Heat-bath dynamics of the Lifson–Roig helix–coil model

Each residue of an infinite chain is coil (c) or helical (h). A configuration's weight has a factor 2/3 for each h between two h's and 1/2 for each h that is next to a c. At rate 1 each site is redrawn given all the others. Bound the generator's gap Δ in equilibrium.

All bounds are rounded outwards (lower ones down, upper ones up), and net rates are rounded down. The percentage width comes from the printed bounds.

Minus the generator is H = Σhᵢ, with projectors hᵢ = 1 − (conditional average over site i). In each context, with a dot for that site, the odds of c:h are
2:1 in cc·cc cc·ch cc·hc ch·cc ch·ch hc·cc hc·ch hc·hc
3:2 in cc·hh ch·hc hc·hh hh·cc hh·ch
9:8 in ch·hh hh·hc
27:32 in hh·hh

Path coupling gives Δ ≥ κ if a one-site difference between two copies always heals faster, by κ, than it spreads. It spreads to a neighbour at the difference of that neighbour's two flip rates. The worst contexts, one for each net rate:
context | healing rate | spreading rates at offsets −2,−1,1,2 | net
cchh·hhhc | 1 | 1/15, 7/51, 42/295, 6/85 | 0.583
cchh·hhhh | 1 | 1/15, 7/51, 42/295, 72/1003 | 103/177
chhh·hhhc | 1 | 6/85, 42/295, 42/295, 6/85 | 0.574
chhh·hhhh | 1 | 6/85, 42/295, 42/295, 72/1003 | 169/295
hhhh·hhhh | 1 | 72/1003, 42/295, 42/295, 72/1003 | 0.571
So Δ ≥ 0.571.

H² is H plus anticommutators, and only nearby ones can be negative. They obey {hᵢ,hⱼ} ≥ −c(hᵢ + hⱼ), with c the largest canonical correlation below 1 between the two sites, given the rest. The leading cases at each distance, one for each nonzero value:
context | joint weights | c²
cc··hc | [[6,3], [3,2]] | 3²/(9·5·9·5) = 1/225
cc··hh | [[18,12], [9,8]] | 36²/(30·17·27·20) = 2/425
ch··hc | [[18,9], [9,8]] | 63²/(27·17·27·17) = 49/2601
ch··hh | [[54,36], [27,32]] | 756²/(90·59·81·68) = 98/5015
hh··hh | [[81,54], [54,64]] | 2268²/(135·118·135·118) = 1764/87025
cc·h·cc | [[6,3], [3,2]] | 3²/(9·5·9·5) = 1/225
cc·h·hc | [[18,12], [9,8]] | 36²/(30·17·27·20) = 2/425
cc·h·hh | [[54,48], [27,32]] | 432²/(102·59·81·80) = 24/5015
ch·h·hc | [[27,18], [18,16]] | 108²/(45·34·45·34) = 36/7225
ch·h·hh | [[81,72], [54,64]] | 1296²/(153·118·135·136) = 432/85255
hh·h·hh | [[243,216], [216,256]] | 15552²/(459·472·459·472) = 5184/1006009
So c ≤ 42/295 and 72/1003 at distances 1 and 2: H² ≥ (1 − 2Σc)H gives Δ ≥ 0.571.

The transfer matrix on cc, ch, hc, hh is [[6,6,0,0], [0,0,3,3], [6,6,0,0], [0,0,3,4]]/6. From x(12x³ − 20x² + 2x + 1) = 0 its top eigenvalue is 1.521, with left vector (1, 1, 0.5211, 0.5852) and right (1, 0.5211, 1, 0.5852). Unrounded, these give P(ccc) = 0.276, P(cch) = 0.144, P(chc) = 0.138, P(chh) = 0.0807, P(hcc) = 0.144, P(hch) = 0.0749, P(hhc) = 0.0807, P(hhh) = 0.0629, which add up to 1 before rounding.

Upper bounds. A test function Σₓe^(ikx)uₓ gives Δ ≤ f/S, its Dirichlet form over its variance, per site. Below, [w] is 1 where the string w occurs and 0 elsewhere. For u = [c] at k = 0, f sums probability × rate × |change|² over one direction of each move that contributes: c(h→c)c 0.138 × 2/3 × 1; c(h→c)hc 0.0453 × 2/3 × 1; c(h→c)hh 0.0354 × 3/5 × 1; ch(h→c)c 0.0453 × 2/3 × 1; ch(h→c)hc 0.0199 × 3/5 × 1; ch(h→c)hh 0.0155 × 9/17 × 1; hh(h→c)c 0.0354 × 3/5 × 1; hh(h→c)hc 0.0155 × 9/17 × 1; hh(h→c)hh 0.0121 × 27/59 × 1. S is the Fourier sum of the covariances at all distances, and both come from unrounded values. The best few distinct bounds from each length of string, with k the best multiple of π/2 or π/3 for each u:
u | mean | covariance at distance 0, 1, … | k | S | f | Δ ≤
[c] | 0.638 | 0.231, 0.0125, 0.00666 | 0 | 0.272 | 0.229 | 0.842
[cc] | 0.419 | 0.243, 0.0998, 0.00539 | 0 | 0.4608 | 0.4704 | 1.03
[hh] | 0.144 | 0.123, 0.0423, 0.00696 | 0 | 0.226 | 0.238 | 1.06
[ccc] | 0.276 | 0.200, 0.105, 0.0432 | 0 | 0.504 | 0.601 | 1.20
[chc] | 0.138 | 0.119, −0.0190, 0.0108 | π | 0.178 | 0.216 | 1.22
[cccc] | 0.181 | 0.148, 0.0863, 0.0455, 0.0187 | 0 | 0.453 | 0.622 | 1.38
Optimizing u on 3, 4, 5, 7, 9 sites (4, 8, 16, 64, 256 parameters, 0.6 s) gives Δ ≤ 0.83546, 0.835367, 0.835356, 0.835355, 0.835355 at k = 0.

Lower bounds. Let εₘ be the least nonzero level of m consecutive terms with the worst fixed boundary. Terms more than 2 apart commute, so their products are ≥ 0, and ‖h‖ ≤ 1. Squaring the block and adding its translates, as Knabe did, then gives Δ ≥ (mεₘ − 2²)/(m − 2). Gosset and Mozgunov's weights j(m + 1 − j) on the terms give (225/196)(ε₈ − 8/15) at m = 8. A semidefinite program also finds a γ for which H² − γH splits into positive m-term pieces and positive distant products, so Δ ≥ γ.
m | largest matrix | εₘ ≥ | that boundary | Knabe | Gosset–Mozgunov | unknowns in the program | γ | seconds
3 | 8 | 0.8372 | hh…hh | none | none | 96 | 0.8314 | 0.05
4 | 16 | 0.8338 | hh…hh | none | none | 448 | 0.83480 | 0.1
5 | 32 | 0.8334 | hh…hh | 0.0556 | none | 1920 | 0.835281 | 2
6 | 64 | 0.8337 | hh…hh | 0.250 | 0.0514 | – | not run | 0.03
7 | 128 | 0.8339 | hh…hh | 0.367 | 0.231 | – | not run | 0.1
8 | 256 | 0.8341 | hh…hh | 0.445 | 0.345 | – | not run | 0.7

So 0.835281 ≤ Δ ≤ 0.835355, a width of 0.0089% of the upper bound.